Bottom of the lowest band, from local energies, in a rectangular lattice with plane group p2mg

A particle in the infinite continuum has H = −∇² + V, where

V = −0.3 C₁ − 0.2 C₂
C₁ = cos y
C₂ = sin x sin 2y

The coordinates are the phases bᵢ·r of the cell's reciprocal basis, so ∇² = ∂x² + 1.5∂y², with energies in units of ħ²b₁²/2m. Reciprocal vectors G = (h, j) have integer entries, and |G|² = h² + 1.5j². Bound the least energy E₀, which is measured from V's mean.

Bounds are rounded outwards (lower ones down, upper ones up). Percentages come from the printed numbers.

Term by term V ≥ −(0.3×1 + 0.2×1) = −0.5, and subdividing the cell proves V ≥ v = −0.435. To improve on E₀ ≥ −0.435, write H = (∇ + ∇S)†·(∇ + ∇S) + ε, with S real and periodic. Here ε = V + ∇²S − |∇S|² is the local energy of exp(−S). The first term is nonnegative and annihilates exp(−S), so min ε ≤ E₀ ≤ max ε (Barta).

Build S from C₁ and C₂. Each symmetrized wave C below has −∇²C = tC, so its coefficient in ∇Cᵢ·∇Cⱼ is that in CᵢCⱼ times (tᵢ + tⱼ − t)/2.

wave | t | size at most
C₁ | 1.5 | 1
C₂ | 7 | 1
C₃ = sin x sin y | 2.5 | 1
C₄ = cos 2x | 4 | 1
C₅ = cos 2y | 6 | 1
C₆ = sin x sin 3y | 14.5 | 1
C₇ = cos 4y | 24 | 1
C₈ = cos 2x cos 4y | 28 | 1

C₁² = 1/2 + (1/2) C₅, so |∇C₁|² = 3/4 − (3/4) C₅
C₁C₂ = (1/2) C₃ + (1/2) C₆, so ∇C₁·∇C₂ = (3/2) C₃ − (3/2) C₆
C₂² = 1/4 − (1/4) C₄ − (1/4) C₇ + (1/4) C₈, so |∇C₂|² = 7/4 − (5/4) C₄ + (5/4) C₇ − (7/4) C₈

For S = s₁C₁ + s₂C₂, ε has mean −0.75 s₁² − 1.75 s₂², and its terms include C₁ times −0.3 − 1.5 s₁ and C₂ times −0.2 − 7 s₂.

The coefficients −0.2 and −1/35 would make ∇²S cancel V. Tuned for a term-by-term estimate, S = −0.2 C₁ − 0.028 C₂ gives
ε = −0.031372 − 0.004 C₂ − 0.0168 C₃ + 0.00098 C₄ + 0.03 C₅ + 0.0168 C₆ − 0.00098 C₇ + 0.001372 C₈.
The waves add up to at most 0.07094 in size, so E₀ ≥ −0.1024.

Tuned for the true minimum, S = −0.16 C₁ − 0.029 C₂ gives
ε = −0.02067175 − 0.06 C₁ + 0.003 C₂ − 0.01392 C₃ + 0.00105125 C₄ + 0.0192 C₅ + 0.01392 C₆ − 0.00105125 C₇ + 0.00147175 C₈.
At (π/2, π/2), ε ≈ −0.0713, and subdivision proves −0.0771 ≤ ε ≤ 0.061 everywhere.

Since min ε is concave in S, it can be maximized numerically, and then proved by subdivision. The listed waves join S in order of their terms' sizes in the last ε above. The shortfall is measured from the upper end of −0.03095438 ≤ E₀ ≤ −0.03095436, which Ritz's method and a Schur complement give in 457 fully symmetric functions (the ground state is positive, so it has that symmetry).

waves in S | rounded coefficients of C₁, C₂ | E₀ ≥ | relative shortfall | time
C₁ and C₂ | −0.16, −0.029 | −0.0764 | 147% | 32 ms
+ C₃, C₅ | −0.19, −0.027 | −0.0470 | 52% | 43 ms
+ C₄, C₆, C₇, C₈ | −0.20, −0.028 | −0.0335 | 8.2% | 60 ms
+ 8 more from the previous row's ε | −0.20, −0.028 | −0.031000 | 0.15% | 0.1 s
+ 16 more from the previous row's ε | −0.20, −0.028 | −0.03095484 | 0.0016% | 0.2 s

The dual of the first row minimizes the energy over densities subject only to the uncertainty relation ⟨−∇²⟩ ≥ (9/16) ⟨C₁⟩²/⟨3/4 − (3/4) C₅⟩ and those for other mixtures of C₁ and C₂. These means are uncertified:

mean of | relaxed density | ground state
C₁ | 0.35 | 0.19
C₂ | 0.14 | 0.01
−∇² | 0.056 | 0.030

Second-order perturbation theory gives −0.3²×(1/2)/1.5 − 0.2²×(1/4)/7 ≈ −0.03143, which is provably too low, by about 1.5% of |E₀|.